Sharing the field among bonds: the XYZ model in a field on a triangle with three tails

Each site has a spin ½ with Pauli matrices X, Y, Z, and a string is a product of these. Enclose the lowest eigenvalue E₀ of
  (a) H = −5X₁X₂ − Y₁Y₂ − 4X₁X₃ − Y₁Y₃ − 5X₁X₄ − 2Y₁Y₄ − 5X₂X₃ − Y₂Y₃ − 2X₂X₅ − 2Y₂Y₅ + 2Z₂Z₅ − 5X₃X₆ − 2Y₃Y₆ − 6Z₁ − Z₂ − 6Z₃ − 6Z₄ − 4Z₅ − 6Z₆
  (b) H = −2X₁X₂ + Z₁Z₂ − 2X₁X₃ + Y₁Y₃ − Z₁Z₃ − 3X₁X₄ − Y₁Y₄ − Z₁Z₄ − 2X₂X₃ + Z₂Z₃ − 2X₂X₅ + Z₂Z₅ − 3X₃X₆ − Y₃Y₆ − Z₃Z₆ − Z₁ − 6Z₂ − Z₃ − 6Z₄ − Z₅ − 6Z₆
  (c) H = −3X₁X₂ + Y₁Y₂ − Z₁Z₂ − 2X₁X₃ + Y₁Y₃ − Z₁Z₃ − 5X₁X₄ + Y₁Y₄ + Z₁Z₄ − 2X₂X₃ − 2Y₂Y₃ − 2X₂X₅ + Y₂Y₅ + Z₂Z₅ − 3X₃X₆ − Z₃Z₆ − Z₁ − 8Z₂ − 8Z₃ − 2Z₄ − 2Z₅ − 2Z₆

Bounds are rounded outwards (lower ones down, upper ones up). Percentages come from the rounded numbers as printed.

(a) Giving each term its own lowest eigenvalue, E₀ ≥ −66. On one bond, ZZ = q = ±1 is conserved, so YY = −qXX and the second Z is q times the first. That leaves two anticommuting strings, so xXX + yYY + zZZ with fields −b and −b′ has the lowest level qz − √((x − qy)² + (b + qb′)²), listed below for q = 1 and then −1. Each site's field may be divided among its bonds so as to raise the total. Split H into the left sides of
  −5X₁X₂ − Y₁Y₂ − 2Z₁ + Z₂ ≥ min(−√(4² + 1²), −√(6² + 3²)) = −3√5
  −4X₁X₃ − Y₁Y₃ − 2Z₁ − 2Z₃ ≥ min(−√(3² + 4²), −√(5² + 0²)) = −5
  −5X₁X₄ − 2Y₁Y₄ − 2Z₁ − 6Z₄ ≥ min(−√(3² + 8²), −√(7² + 4²)) = −√73
  −5X₂X₃ − Y₂Y₃ − (5/2)Z₃ ≥ min(−√(4² + (5/2)²), −√(6² + (5/2)²)) = −13/2
  −2X₂X₅ − 2Y₂Y₅ + 2Z₂Z₅ − 2Z₂ − 4Z₅ ≥ min(2 − √(0² + 6²), −2 − √(4² + 2²)) = −2 − 2√5
  −5X₃X₆ − 2Y₃Y₆ − (3/2)Z₃ − 6Z₆ ≥ min(−√(3² + (15/2)²), −√(7² + (9/2)²)) = −√277/2
So E₀ ≥ −27/2 − 5√5 − √73 − √277/2 ≥ −41.5461.

For an upper bound, take these blocks side by side (unnormalized, with Z = 1 on ↑):
  3|↑↑⟩ − 4|↑↓⟩ − 2|↓↑⟩ + 2|↓↓⟩ on sites 1 and 2, with ⟨X₁⟩ = −28/33, ⟨Y₁⟩ = ⟨Y₂⟩ = 0, ⟨Z₁⟩ = 17/33, ⟨X₂⟩ = −32/33, ⟨Z₂⟩ = −7/33, ⟨X₁X₂⟩ = 28/33, ⟨Y₁Y₂⟩ = 4/33
  5|↑↑⟩ − 2|↑↓⟩ − 3|↓↑⟩ + |↓↓⟩ on sites 3 and 6, with ⟨X₃⟩ = −34/39, ⟨Y₃⟩ = 0, ⟨Z₃⟩ = 19/39, ⟨Z₆⟩ = 29/39, ⟨X₃X₆⟩ = 22/39, ⟨Y₃Y₆⟩ = 2/39
  3|↑⟩ − |↓⟩ on site 4, with ⟨X₄⟩ = −3/5, ⟨Y₄⟩ = 0, ⟨Z₄⟩ = 4/5
  4|↑⟩ − |↓⟩ on site 5, with ⟨X₅⟩ = −8/17, ⟨Y₅⟩ = 0, ⟨Z₅⟩ = 15/17
A term's mean is the product of its parts' means in the blocks. This gives ⟨H⟩ = −5·(28/33) − 4/33 − 4·(−28/33)·(−34/39) − 5·(−28/33)·(−3/5) − 5·(−32/33)·(−34/39) − 2·(−32/33)·(−8/17) + 2·(−7/33)·(15/17) − 5·(22/39) − 2·(2/39) − 6·(17/33) + 7/33 − 6·(19/39) − 6·(4/5) − 4·(15/17) − 6·(29/39) ≤ −36.8976.

Hence −41.5461 ≤ E₀ ≤ −36.8976, a gap of 13% of the trial energy's depth below the spectrum's mean (at 0). Numerically (uncertified) E₀ ≈ −38.1926, so the lower bound has 72% of the slack.

(b) Term by term, E₀ ≥ −44. Split H into the left sides of
  −2X₁X₂ + Z₁Z₂ − (3/2)Z₁ − 2Z₂ ≥ min(1 − √(2² + (7/2)²), −1 − √(2² + (1/2)²)) = −1 − √17/2
  −2X₁X₃ + Y₁Y₃ − Z₁Z₃ ≥ min(−1 − √(3² + 0²), 1 − √(1² + 0²)) = −4
  −3X₁X₄ − Y₁Y₄ − Z₁Z₄ + (1/2)Z₁ − 6Z₄ ≥ min(−1 − √(2² + (11/2)²), 1 − √(4² + (13/2)²)) = −1 − √137/2
  −2X₂X₃ + Z₂Z₃ − 2Z₂ − (3/2)Z₃ ≥ −1 − √17/2
  −2X₂X₅ + Z₂Z₅ − 2Z₂ − Z₅ ≥ min(1 − √(2² + 3²), −1 − √(2² + 1²)) = −1 − √5
  −3X₃X₆ − Y₃Y₆ − Z₃Z₆ + (1/2)Z₃ − 6Z₆ ≥ −1 − √137/2
So E₀ ≥ −9 − √5 − √17 − √137 ≥ −27.0639.

For an upper bound, take these blocks side by side:
  6|↑↑↑⟩ + |↑↑↓⟩ + 3|↑↓↑⟩ + |↑↓↓⟩ + 3|↓↑↑⟩ + |↓↑↓⟩ + 4|↓↓↑⟩ + |↓↓↓⟩ on sites 1, 3 and 6, with ⟨X₁⟩ = ⟨X₃⟩ = 32/37, ⟨Y₁⟩ = 0, ⟨Z₁⟩ = ⟨Z₃⟩ = ⟨Z₃Z₆⟩ = 10/37, ⟨Z₆⟩ = 33/37, ⟨X₁X₃⟩ = 35/37, ⟨Y₁Y₃⟩ = −15/37, ⟨Z₁Z₃⟩ = 17/37, ⟨X₃X₆⟩ = 16/37, ⟨Y₃Y₆⟩ = −2/37
  6|↑↑⟩ + 5|↑↓⟩ + 3|↓↑⟩ + 2|↓↓⟩ on sites 2 and 5, with ⟨X₂⟩ = 28/37, ⟨Z₂⟩ = 24/37, ⟨Z₅⟩ = 8/37, ⟨X₂X₅⟩ = 27/37, ⟨Z₂Z₅⟩ = 3/37
  5|↑⟩ + |↓⟩ on site 4, with ⟨X₄⟩ = 5/13, ⟨Y₄⟩ = 0, ⟨Z₄⟩ = 12/13
This gives ⟨H⟩ = −2·(32/37)·(28/37) + (10/37)·(24/37) − 2·(35/37) − 15/37 − 17/37 − 3·(32/37)·(5/13) − (10/37)·(12/13) − 2·(28/37)·(32/37) + (24/37)·(10/37) − 2·(27/37) + 3/37 − 3·(16/37) + 2/37 − 10/37 − 10/37 − 6·(24/37) − 10/37 − 6·(12/13) − 8/37 − 6·(33/37) ≤ −24.7018.

Hence −27.0639 ≤ E₀ ≤ −24.7018, a gap of 9.6% of the trial energy's depth below the spectrum's mean (at 0). Numerically E₀ ≈ −25.0907, so the lower bound has 84% of the slack.

(c) Term by term, E₀ ≥ −51. Split H into the left sides of
  −3X₁X₂ + Y₁Y₂ − Z₁Z₂ + Z₁ − 5Z₂ ≥ min(−1 − √(4² + 4²), 1 − √(2² + 6²)) = −1 − 4√2
  −2X₁X₃ + Y₁Y₃ − Z₁Z₃ + (3/2)Z₁ − 5Z₃ ≥ min(−1 − √(3² + (7/2)²), 1 − √(1² + (13/2)²)) = −1 − √85/2
  −5X₁X₄ + Y₁Y₄ + Z₁Z₄ − (7/2)Z₁ − 2Z₄ ≥ min(1 − √(6² + (11/2)²), −1 − √(4² + (3/2)²)) = 1 − √265/2
  −2X₂X₃ − 2Y₂Y₃ − 2Z₂ − 2Z₃ ≥ min(−√(0² + 4²), −√(4² + 0²)) = −4
  −2X₂X₅ + Y₂Y₅ + Z₂Z₅ − Z₂ − 2Z₅ ≥ min(1 − √(3² + 3²), −1 − √(1² + 1²)) = 1 − 3√2
  −3X₃X₆ − Z₃Z₆ − Z₃ − 2Z₆ ≥ min(−1 − √(3² + 3²), 1 − √(3² + 1²)) = −1 − 3√2
So E₀ ≥ −5 − 10√2 − √85/2 − √265/2 ≥ −31.8914.

For an upper bound, start from the state with Z₁ = Z₂ = Z₃ = Z₄ = Z₅ = Z₆ = 1. With c = cos θ and s = sin θ, U = exp(iθG/2) has U†PU = cP + i·sPG if P anticommutes with G. Apply U in turn for
  G = X₁Y₄, c₁ = 3/5, s₁ = −4/5
  G = X₁Y₂, c₂ = 12/13, s₂ = −5/13
  G = X₁Y₃, c₃ = 24/25, s₃ = −7/25
  G = X₃Y₆, c₄ = 24/25, s₄ = −7/25
Only products of the fixed strings have nonzero means in the starting state, so ⟨X₁X₂⟩ = −s₂ = 5/13, ⟨Y₁Y₂⟩ = c₁s₂c₃ = −72/325, ⟨Z₁Z₂⟩ = c₁c₃ = 72/125, ⟨X₁X₃⟩ = −s₃ = 7/25, ⟨Y₁Y₃⟩ = c₁c₂s₃c₄ = −6048/40625, ⟨Z₁Z₃⟩ = c₁c₂c₄ = 864/1625, ⟨X₁X₄⟩ = −s₁ = 4/5, ⟨Y₁Y₄⟩ = s₁c₂c₃ = −1152/1625, ⟨Z₁Z₄⟩ = c₂c₃ = 288/325, ⟨X₂X₃⟩ = s₂s₃ = 7/65, ⟨Y₂Y₃⟩ = ⟨X₂X₅⟩ = ⟨Y₂Y₅⟩ = 0, ⟨Z₂Z₅⟩ = ⟨Z₂⟩ = c₂ = 12/13, ⟨X₃X₆⟩ = −s₄ = 7/25, ⟨Z₃Z₆⟩ = c₃ = 24/25, ⟨Z₁⟩ = c₁c₂c₃ = 864/1625, ⟨Z₃⟩ = c₃c₄ = 576/625, ⟨Z₄⟩ = c₁ = 3/5, ⟨Z₅⟩ = 1, ⟨Z₆⟩ = c₄ = 24/25. This gives ⟨H⟩ = −3·(5/13) − 72/325 − 72/125 − 2·(7/25) − 6048/40625 − 864/1625 − 5·(4/5) − 1152/1625 + 288/325 − 2·(7/65) + 12/13 − 3·(7/25) − 24/25 − 864/1625 − 8·(12/13) − 8·(576/625) − 2·(3/5) − 2 − 2·(24/25) ≤ −28.5161.

Hence −31.8914 ≤ E₀ ≤ −28.5161, a gap of 12% of the trial energy's depth below the spectrum's mean (at 0). Numerically E₀ ≈ −29.1373, so the lower bound has 82% of the slack.